Bounds on the charge dispersion of a superconducting island with Josephson energy −6 cos φ + 0.6 cos 2φ − 3 cos 3φ − 2.4 cos 4φ

A superconducting island has H = 4(n − g)² + V in units of its charging energy e²/2C, with V = −6 cos φ + 0.6 cos 2φ − 3 cos 3φ − 2.4 cos 4φ. The phase φ has period 2π, and n = −i d/dφ counts Cooper pairs, with no cut-off. The offset charge is g. Bound the charge dispersion, Δ, which is the ground energy at g = ½ minus that at g = 0.

Bounds, including derived ones, are rounded outwards (lower ones down, upper ones up). The relative width of Δ's interval comes from the printed numbers.

Gauging g away makes ψ periodic at g = 0 and antiperiodic at g = ½. Let E₀ be the lowest periodic level, and E₊ and E₋ the lowest even and odd antiperiodic ones, so that Δ = min(E₊, E₋) − E₀. In z = cos φ, V = −19.2z⁴ − 12z³ + 20.4z² + 3z − 3. Each of these states has the sign of a known function G, so μₜ = ∫zᵗ Gψ dφ are moments of a positive measure (Handy and Bessis). Write (H − E)Gh = GR, with primes for d/dz. Then ∫GRψ = 0 for h = zᵗ is their recursion, and their Hankel minors are nonnegative.
For E₀, with G = 1 and μ₀ = 1:
  R = (4z² − 4)h″ + 4zh′ + (−19.2z⁴ − 12z³ + 20.4z² + 3z − 3 − E)h
  −19.2μₜ₊₄ − 12μₜ₊₃ + 20.4μₜ₊₂ + 3μₜ₊₁ + [(4t² − 3) − E]μₜ − 4t(t − 1)μₜ₋₂ = 0
  μ₄ = (−15 − 5E + 15μ₁ + 102μ₂ − 60μ₃)/96
  μ₅ = (75 + 25E − 35μ₁ − 40Eμ₁ − 390μ₂ + 1116μ₃)/768
  μ₆ = (−3955 − 465E + 1195μ₁ + 200Eμ₁ + 13046μ₂ − 320Eμ₂ − 8700μ₃)/6144
  μ₂μ₄ − μ₃² = (−15μ₂ − 5Eμ₂ + 15μ₁μ₂ + 102μ₂² − 60μ₂μ₃ − 96μ₃²)/96 ≥ 0
For E₊, with G = cos(φ/2) and μ₀ = 1:
  R = (4z² − 4)h″ + (8z − 4)h′ + (−19.2z⁴ − 12z³ + 20.4z² + 3z − 2 − E)h
  −19.2μₜ₊₄ − 12μₜ₊₃ + 20.4μₜ₊₂ + 3μₜ₊₁ + [2(2t² + 2t − 1) − E]μₜ − 4tμₜ₋₁ − 4t(t − 1)μₜ₋₂ = 0
  μ₄ = (−10 − 5E + 15μ₁ + 102μ₂ − 60μ₃)/96
  μ₅ = (−110 + 25E + 165μ₁ − 40Eμ₁ − 390μ₂ + 1116μ₃)/768
  μ₆ = (−2690 − 465E − 2365μ₁ + 200Eμ₁ + 15926μ₂ − 320Eμ₂ − 8700μ₃)/6144
  μ₂μ₄ − μ₃² = (−10μ₂ − 5Eμ₂ + 15μ₁μ₂ + 102μ₂² − 60μ₂μ₃ − 96μ₃²)/96 ≥ 0
For E₋, with G = sin(φ/2) and μ₀ = 1:
  R = (4z² − 4)h″ + (8z + 4)h′ + (−19.2z⁴ − 12z³ + 20.4z² + 3z − 2 − E)h
  −19.2μₜ₊₄ − 12μₜ₊₃ + 20.4μₜ₊₂ + 3μₜ₊₁ + [2(2t² + 2t − 1) − E]μₜ + 4tμₜ₋₁ − 4t(t − 1)μₜ₋₂ = 0
  μ₄ = (−10 − 5E + 15μ₁ + 102μ₂ − 60μ₃)/96
  μ₅ = (210 + 25E + 165μ₁ − 40Eμ₁ − 390μ₂ + 1116μ₃)/768
  μ₆ = (−4290 − 465E + 2755μ₁ + 200Eμ₁ + 15926μ₂ − 320Eμ₂ − 8700μ₃)/6144
  μ₂μ₄ − μ₃² = (−10μ₂ − 5Eμ₂ + 15μ₁μ₂ + 102μ₂² − 60μ₂μ₃ − 96μ₃²)/96 ≥ 0

An h with R > 0 contradicts this, and so excludes E. For G = 1 and E = −3.4,
  h = z⁶ + 3z⁵ + 4z⁴ + 2z³ + 0.2z² + 7.5z + 9.75
  h′ = 6z⁵ + 15z⁴ + 16z³ + 6z² + 0.4z + 7.5
  h″ = 30z⁴ + 60z³ + 48z² + 12z + 0.4
  R = −19.2z¹⁰ − 69.6z⁹ − 92.4z⁸ − 22.2z⁷ + 207.16z⁶ + 207.6z⁵ − 129.52z⁴ − 130.6z³ + 32.68z² + 14.25z + 2.3
R is positive for −1 < z < 1, with minimum 0.30 at z ≈ 0.630. As h > 0 too, the local energy E + R/h exceeds E, and E₀ > −3.4 (Barta).
For G = 1 and E = −2.9,
  h = −z⁶ − 2z⁵ − 2z⁴ − z³ − 0.6z² − 5.2z − 5.6
  h′ = −6z⁵ − 10z⁴ − 8z³ − 3z² − 1.2z − 5.2
  h″ = −30z⁴ − 40z³ − 24z² − 6z − 1.2
  R = 19.2z¹⁰ + 50.4z⁹ + 42z⁸ − 0.6z⁷ − 167.18z⁶ − 119.16z⁵ + 146.88z⁴ + 83.42z³ − 43.38z² − 13.08z + 5.36
R is positive for −1 < z < 1, with minimum 0.24 at z ≈ 0.924. Here h < 0, so the local energy E + R/h is below E, and E₀ < −2.9.
For G = cos(φ/2) and E = −3.094,
  h = z⁸ + z⁷ − 0.3z⁶ + 1.2z⁵ + 6.8z⁴ + 5.7z³ − 1.3z² + 7.64z + 19.13
  h′ = 8z⁷ + 7z⁶ − 1.8z⁵ + 6z⁴ + 27.2z³ + 17.1z² − 2.6z + 7.64
  h″ = 56z⁶ + 42z⁵ − 9z⁴ + 24z³ + 81.6z² + 34.2z − 2.6
  R = −19.2z¹² − 31.2z¹¹ + 14.16z¹⁰ + 3.96z⁹ + 141.014z⁸ + 25.634z⁷ − 203.8482z⁶ − 9.8952z⁵ + 95.0432z⁴ − 2.5682z³ − 14.2502z² + 0.46816z + 0.76822
R is positive for −1 < z < 1, with minimum 0.017 at z ≈ 0.830. Also h > 0, so E₊ > −3.094.
For G = cos(φ/2) and E = −3.07,
  h = −z⁸ − z⁷ + 0.4z⁶ − 1.4z⁵ − 6.7z⁴ − 5.7z³ + 1.34z² − 7.8z − 19
  h′ = −8z⁷ − 7z⁶ + 2.4z⁵ − 7z⁴ − 26.8z³ − 17.1z² + 2.68z − 7.8
  h″ = −56z⁶ − 42z⁵ + 12z⁴ − 28z³ − 80.4z² − 34.2z + 2.68
  R = 19.2z¹² + 31.2z¹¹ − 16.08z¹⁰ − 1.32z⁹ − 138.47z⁸ − 30.59z⁷ + 221.42z⁶ − 13.798z⁵ − 94.533z⁴ + 12.401z³ + 12.5938z² − 1.666z + 0.15
R is positive for −1 < z < 1, with minimum 0.091 at z ≈ 0.951. Here h < 0, so the local energy E + R/h is below E, and E₊ < −3.07.
Together these prove only E₊ − E₀ < 0.33. The table has the best bounds found as more moments are used, each with an exactly checked h. Diagonalization guides the search for E.

moments up to | E₀ | E₊ | E₋ | Δ | seconds
z⁴ | [−10.9, 7.3] | [−9.9, 8.3] | [−9.9, 8.3] | ≤ 19.2 | 0.09
z⁶ | [−7.8, 2.2] | [−6.6, 1.9] | [−1.7, 4.8] | ≤ 9.7 | 0.09
z⁸ | [−4.2, −1.6] | [−3.7, −2.2] | [1.7, 3.1] | ≤ 2 | 0.09
z¹⁰ | [−3.31, −2.93] | [−3.19, −2.96] | [2.47, 2.575] | ≤ 0.35 | 0.1
z¹² | [−3.143, −3.109] | [−3.091, −3.075] | [2.531, 2.543] | [0.018, 0.068] | 0.2
z¹⁶ | [−3.12660, −3.12644] | [−3.083628, −3.083566] | [2.537337, 2.537375] | [0.042812, 0.043034] | 0.2
z²⁰ | [−3.12651725, −3.12651693] | [−3.08359870, −3.08359857] | [2.53735744, 2.53735752] | [0.04291823, 0.04291868] | 0.4

The last interval for Δ has a width of 1.0×10⁻⁵ times its midpoint. At g = ½ the ground state is even about φ = 0 in this gauge, and the first excitation energy lies in [5.62095601, 5.62095622].

The same method gives Δ as the capacitance is scaled, with V and the unit of energy kept.

factor | Δ
0.5 | [0.403934, 0.403967]
1 | [0.04291823, 0.04291868]
2 | [0.001272573, 0.001272584]
3 | [0.000067863, 0.000067911]